Two unequal rooms joined by one door

The hard box 0 < x < 8, 0 < y < 7 has a thin hard wall at x = 5, open for 0 < y < 3. Bound the lowest levels of the continuum −∇².

Bounds, including those on the lowest level's shift, are rounded outwards (lower ones down, upper ones up). Gaps, percentages and the shift come from the printed numbers.

Without the wall, the first levels are 113π²/3136 = 0.3556 and 65π²/784 = 0.8183. With the door shut, the first is 74π²/1225 = 0.596205. At energy E, the mode sin qy with q = mπ/7 has κ = √(q² − E), and with unit value at the wall and zero at both ends, its slope drops there by D = κ(coth 5κ + coth 3κ).

Weinstein's method lowers the levels by relaxing ψ = 0 on the wall to the single condition ∫gψ dy = 0. Take g = 6 on (3, 3.25) and 1 on (3.25, 7), so that G = ∫g sin qy dy = [6 cos(3q) − 5 cos(13q/4) − cos(7q)]/q. At E = 0.545:

m | κ | D | G | G²/D ≤
1 | 0.58616i | −2.851 | 3.956 | −5.489
2 | 0.51057 | 1.0774 | −1.70586 | 2.701
3 | 1.126 | 2.255 | −0.809 | 0.291
4 | 1.6364 | 3.273 | −0.9826 | 0.295
5 | 2.119 | 4.238 | 1.669 | 0.658
6 | 2.5896 | 5.179 | 0.5845 | 0.066
7 | 3.0536 | 6.107 | −0.466 | 0.036
8 | 3.5137 | 7.027 | −1.519 | 0.329
9 | 3.971 | 7.942 | 0.538 | 0.037
10 | 4.427 | 8.854 | 1.094 | 0.136

The later terms add at most 0.874, for a total of at most −0.066. A negative total means that the constraint removes the one level below E, so λ₁ ≥ 0.545. From above, let ψ solve −∇²ψ = Eψ in each room. Across the door it is piecewise linear, with 0 at the ends and 1 at 1.5 and 1 at 2.5. Its transform is F = [2/3 sin(3q/2) + 2 sin(5q/2) − 2 sin(3q)]/q². At E = 0.56:

m | κ | D | F | F²D ≤
1 | 0.598815i | −4.167 | 1.3293 | −7.363
2 | 0.49566 | 1.0517 | 1.6704 | 2.935
3 | 1.1193 | 2.2413 | 0.94841 | 2.017
4 | 1.632 | 3.264 | −0.030 | 0.003
5 | 2.1155 | 4.231 | −0.4494 | 0.855
6 | 2.5867 | 5.173 | −0.221 | 0.253
7 | 3.051 | 6.102 | 0.135 | 0.112
8 | 3.5115 | 7.023 | 0.178 | 0.223
9 | 3.9693 | 7.939 | −0.032 | 0.009
10 | 4.425 | 8.850 | −0.160 | 0.227

The later terms add at most 0.634, for a total of at most −0.095. This has the sign of ∫|∇ψ|² − Eψ², so λ₁ ≤ 0.56. With several functions of each kind the sums become matrices, whose negative eigenvalues count the levels. The first row below starts afresh, with a constant g on each piece of wall and a single hat function in each door, and later rows subdivide these, most finely near the wall's tips.

functions g, ψ | λ₁ | λ₂ | λ₃ | λ₄ | λ₁'s gap/shift | time
1, 1 | 0.517 to 0.570 | 0.88 to 1.05 | 1.216 to 1.236 | 1.529 to 1.578 | 131% | 0.1 s
4, 3 | 0.5534 to 0.5579 | 0.985 to 1.003 | 1.223 to 1.229 | 1.558 to 1.568 | 11% | 0.1 s
8, 7 | 0.55521 to 0.55622 | 0.9913 to 0.9951 | 1.227 to 1.229 | 1.562 to 1.564 | 2.5% | 0.1 s
15, 15 | 0.555653 to 0.555746 | 0.9927 to 0.9931 | 1.227 to 1.228 | 1.562 to 1.563 | 0.23% | 0.2 s

The shift of λ₁ from the shut room is 0.04045 to 0.04056, and the table divides by the first. That is 17% of what removing the wall would give, with 43% of it open.